5 + 5 unequal charges on the sphere S³ with the Yukawa repulsion exp(−2r)/r

10 classical particles lie on the unit sphere in ℝ⁴: 5 of kind A with charge q = 1 and 5 of kind B with charge q = 2. A pair at chord distance r has the energy qq′ times exp(−2r)/r. Enclose the lowest total energy E₀.

Bounds are rounded outwards (lower ones down, upper ones up). Unless stated otherwise, gaps come from the printed bounds, and shares of the gap are rounded so that they add up.

Write exp(−2r)/r as f(t), with t = x·y = 1 − r²/2. The zonal polynomials of S³ are P₁ = t, P₂ = (4t² − 1)/3, P₃ = 2t³ − t, P₄ = (16t⁴ − 12t² + 1)/5, … By the addition theorem, Σ_ij z_i z_j P_k(t_ij) ≥ 0 for any weights z.

First take z = q. Then any h = Σ c_k P_k ≤ f with c₁, c₂, … ≥ 0 gives E₀ ≥ [225c₀ − 25h(1)]/2, as Σq = 15 and Σq² = 25. That is the Delsarte–Yudin problem for M = 9 equal particles. If their low multipoles vanished, a particle's partners would have Σ t^j = M⟨t^j⟩ − 1, with the uniform average ⟨t^j⟩, that is −1, 1.25, −1, 0.125, … The best h of degree m touches f at the nodes t of their Gauss or Radau rule, with weights w, and proves 12.5 Σ w f. The table uses the unrounded t and w.
m | t (w) | f(t) | lower bound
1 | −1/8 (8) | 0.03319 | 3.319
2 | −1 (1.24), 1/28 (6.76) | 0.009158, 0.04479 | 3.925
3 | −0.826 (1.78), 0.076 (6.22) | 0.01146, 0.04849 | 4.024

A single h touches f at the same t for all pairs, whatever their charges. Instead give pairs of the kinds a and b their own h_ab = c_ab + Σ G_k[a, b] P_k ≤ f. If the matrices G_k are positive semidefinite, each multipole term T_k = ½ Σ_ij q_i q_j G_k[a_i, a_j] P_k(t_ij) is nonnegative, and E is a constant plus Σ_pairs qq′(f − h_ab) + Σ T_k. A certificate of degree 3, checked in interval arithmetic, is
h_AA = 0.07267 + 0.1342 P₁ + 0.1067 P₂ + 0.0451 P₃
h_AB = 0.06609 + 0.1097 P₁ + 0.0746 P₂ + 0.0238 P₃
h_BB = 0.05911 + 0.0897 P₁ + 0.0522 P₂ + 0.0126 P₃
The G_k pass an exact positivity test, with determinants 3.7×10⁻⁶, 4.6×10⁻⁶, 1.8×10⁻⁶. The constant is qq′c_ab for each pair, less ½q² Σ_k G_k[a, a] for each particle:
E₀ ≥ 10 × 0.07267 + 50 × 0.06609 + 40 × 0.05911 − 2.5 × 0.286 − 10 × 0.1545 = 4.1356.

Semidefinite programs give the best certificates. The middle columns are the dual optimum's nearest shell with at least 0.05 partners, as t (partners), and are uncertified.
degree | A around A | A around B | B around B | lower bound | seconds
1 | −0.033 (4) | −0.102 (5) | −0.174 (4) | 3.337 | 0.09
2 | 0.186 (3.88) | 0.073 (3.77) | −0.052 (3.76) | 3.975 | 0.1
3 | 0.335 (1.83) | 0.14 (4.1) | −0.055 (3.18) | 4.1380 | 0.2
4 | 0.335 (1.83) | 0.14 (4.1) | −0.055 (3.18) | 4.1380 | 0.2
7 | 0.335 (1.83) | 0.14 (4.1) | −0.055 (3.18) | 4.1380 | 0.3
14 | 0.335 (1.83) | 0.14 (4.1) | −0.055 (3.18) | 4.1380 | 0.6

The best of 800 numerical descents has its nearest pairs in these ranges (up to four in a row).
pairs | t (partners) | energy of all such pairs
A around A | 0.43 to 0.41 (0.8), 0.33 to 0.32 (1.2), −0.58 (0.8), −0.73 to −0.77 (1.2) | 0.537594
A around B | 0.29 to 0.16 (1.8), 0.07 to 0.02 (1.6), −0.05 to −0.06 (0.8), −0.74 (0.4) | 2.314085
B around B | −0.005 to −0.09 (3.2), −0.85 (0.4), −0.99 (0.4) | 1.327324
So 4.1380 ≤ E₀ ≤ 4.1791. Relative to the upper bound, the gap is 3.7% with a single h of degree 3, and with matrices 20% at degree 1, 4.9% at 2, 0.98% at 3, 0.98% at 4, 0.98% at 7 and 0.98% at 14.

From unrounded values, the last gap comes from f − h on AB pairs (61%), T₂ (17%), f − h on AA pairs (13%), T₃ (5%) and other terms, each no larger (4% in all). In the degree-14 certificate, the top eigenvectors of G₁, G₂, …, times the charges, weight a B 1.64, 1.4, 1.06 times as much as an A, against the charge ratio 2.